Anisotropic three-photon Rabi model with a Kerr term: lowest level of a sector

A doublet (σz = ±1, σ₊ = σ₋† = |↑⟩⟨↓|) couples to an untruncated oscillator a. In units of a's quantum,
H = a†a + 1.5σz + 0.02a†²a² + 0.1(a³σ₊ + a†³σ₋) + 0.15(a†³σ₊ + a³σ₋).
Enclose the lowest energy E among the states that H connects to |0,↓⟩ (no quanta).

Bounds are rounded outwards (lower ones down, upper ones up). Gaps, misses and percentage errors come from the printed numbers.

a³σ₊ annihilates |0,↓⟩, and a†³σ₊ and a†³σ₋ alternately generate |0,↓⟩, |3,↑⟩, |6,↓⟩, |9,↑⟩, |12,↓⟩, …. In this chain d(n) = ⟨n|H|n⟩ and β(n) = ⟨n−1|H|n⟩², counting sites from 0.
|6j,↓⟩: d(2j) = 6j − 1.5 + 0.02(6j)(6j−1) = 0.72j² + 5.88j − 1.5, β(2j) = 0.01(6j)(6j−1)(6j−2).
|6j+3,↑⟩: d(2j+1) = (6j+3) + 1.5 + 0.02(6j+3)(6j+2) = 0.72j² + 6.6j + 4.62, β(2j+1) = 0.0225(6j+3)(6j+2)(6j+1).
Thus d = −1.5, 4.62, 5.1, 11.94, 13.14, 20.7, 22.62, 30.9, … and β = 0, 0.135, 1.2, 11.34, 13.2, 61.425, 48.96, 179.55, ….

For any weight q > 0, a link can lower the energy by at most qψ(n)² + (β/q)ψ(n−1)², by a completed square. So H ≥ diag R, with R(n) = d(n) − q(n) − β(n+1)/q(n+1) and q(0) = 0. The weights q(2j) = 0.01(6j)(6j−1) and q(2j+1) = 0.02(6j+3)(6j+2) give
R(2j) = 0.72j² + 5.88j − 1.5 − 0.01(6j)(6j−1) − 1.125(6j+1) = 0.36j² − 0.81j − 2.625,
R(2j+1) = 0.72j² + 6.6j + 4.62 − 0.02(6j+3)(6j+2) − (6j+4) = 0.5.
So R = −2.625, 0.5, −3.075, 0.5, −2.805, … and E ≥ R(2) = −3.075.

Now keep sites 0 to 7 exact. For the tail, q(2j) = 0.0125(6j)(6j−1) and q(2j+1) = 0.02(6j+3)(6j+2) give
R(2j) = 0.72j² + 5.88j − 1.5 − 0.0125(6j)(6j−1) − 1.125(6j+1) = 0.27j² − 0.795j − 2.625,
R(2j+1) = 0.72j² + 6.6j + 4.62 − 0.02(6j+3)(6j+2) − 0.8(6j+4) = 1.2j + 1.3.
Beyond site 7, R(n) ≥ R(8) = −1.485 ≥ x = −1.5229, so there the pivots of H − x, eliminated inwards by p(n) = d(n) − x − β(n+1)/p(n+1), are at least q(n). From q(8) = 6.9, rounding down:
p(7): 32.4229 − 121.44/6.9 → 14.8229
p(6): 24.1429 − 179.55/14.8229 → 12.0298
p(5): 22.2229 − 48.96/12.0298 → 18.153
p(4): 14.6629 − 61.425/18.153 → 11.2791
p(3): 13.4629 − 13.2/11.2791 → 12.2925
p(2): 6.6229 − 11.34/12.2925 → 5.7003
p(1): 6.1429 − 1.2/5.7003 → 5.9323
p(0): 0.0229 − 0.135/5.9323 → 0.0001
All are positive, so E ≥ −1.5229. The state ψ = (100, −6, 1) has Σψ² = 10037 and Σdψ² = −15000 + 166.32 + 5.1 = −14828.58, and the links subtract 2(600√0.135 + 6√1.2) ≥ 454, so ⟨H⟩ ≤ (−14828.58 − 454)/10037 ≤ −1.5226.

The coupling lowers the level by S = d(0) − E ≈ 0.0228. Each row is a separate certificate, whose pivots keep more digits than the worked ones.
last site kept | lower (pivots) | upper (chain cut there) | gap/S | time
1 | −3.15 (tail) | −1.52 | 71 | 5 ms
2 | −3.14 (tail) | −1.52 | 71 | 4 ms
4 | −2.58 (tail) | −1.52 | 46 | 7 ms
5 | −2.58 (tail) | −1.52 | 46 | 6 ms
7 | −1.52275701 | −1.52275673 | 1.2e-5 | 5 ms
9 | −1.522756780 | −1.522756761 | 8.3e-7 | 6 ms
(tail): set by the least R further out.

The bound −3.075 misses by 6808% of S, of which 30% is ⟨R⟩ − R(2) and 70% the dropped squares. Uncertified, ⟨a†a⟩ ≈ 0.0124 and ⟨σz⟩ ≈ −0.992.

Second-order perturbation theory about site 0 gives −1.5 − 0.135/6.12 ≈ −1.5220588, which is too high by 3.1% of S. Fourth order adds (0.135/6.12²)(0.135/6.12 − 1.2/6.6) ≈ −0.0005758, and the sum, −1.5226346, is too high by 0.54% of S. Without the odd links (rotating-wave approximation) the lowest level is the unpaired |0,↓⟩, at −1.5, which is too high by 100% of S.

With the couplings scaled by λ, new round weights, and the miss and S taken from each row's upper bound:
λ | bound from the least R | E | its miss/S
0.25 | −1.57500 | [−1.50139, −1.50138] | 5335%
0.5 | −1.87500 | [−1.50556, −1.50555] | 6657%
1.5 | −134.3 | [−90.8, −90.7] | 49%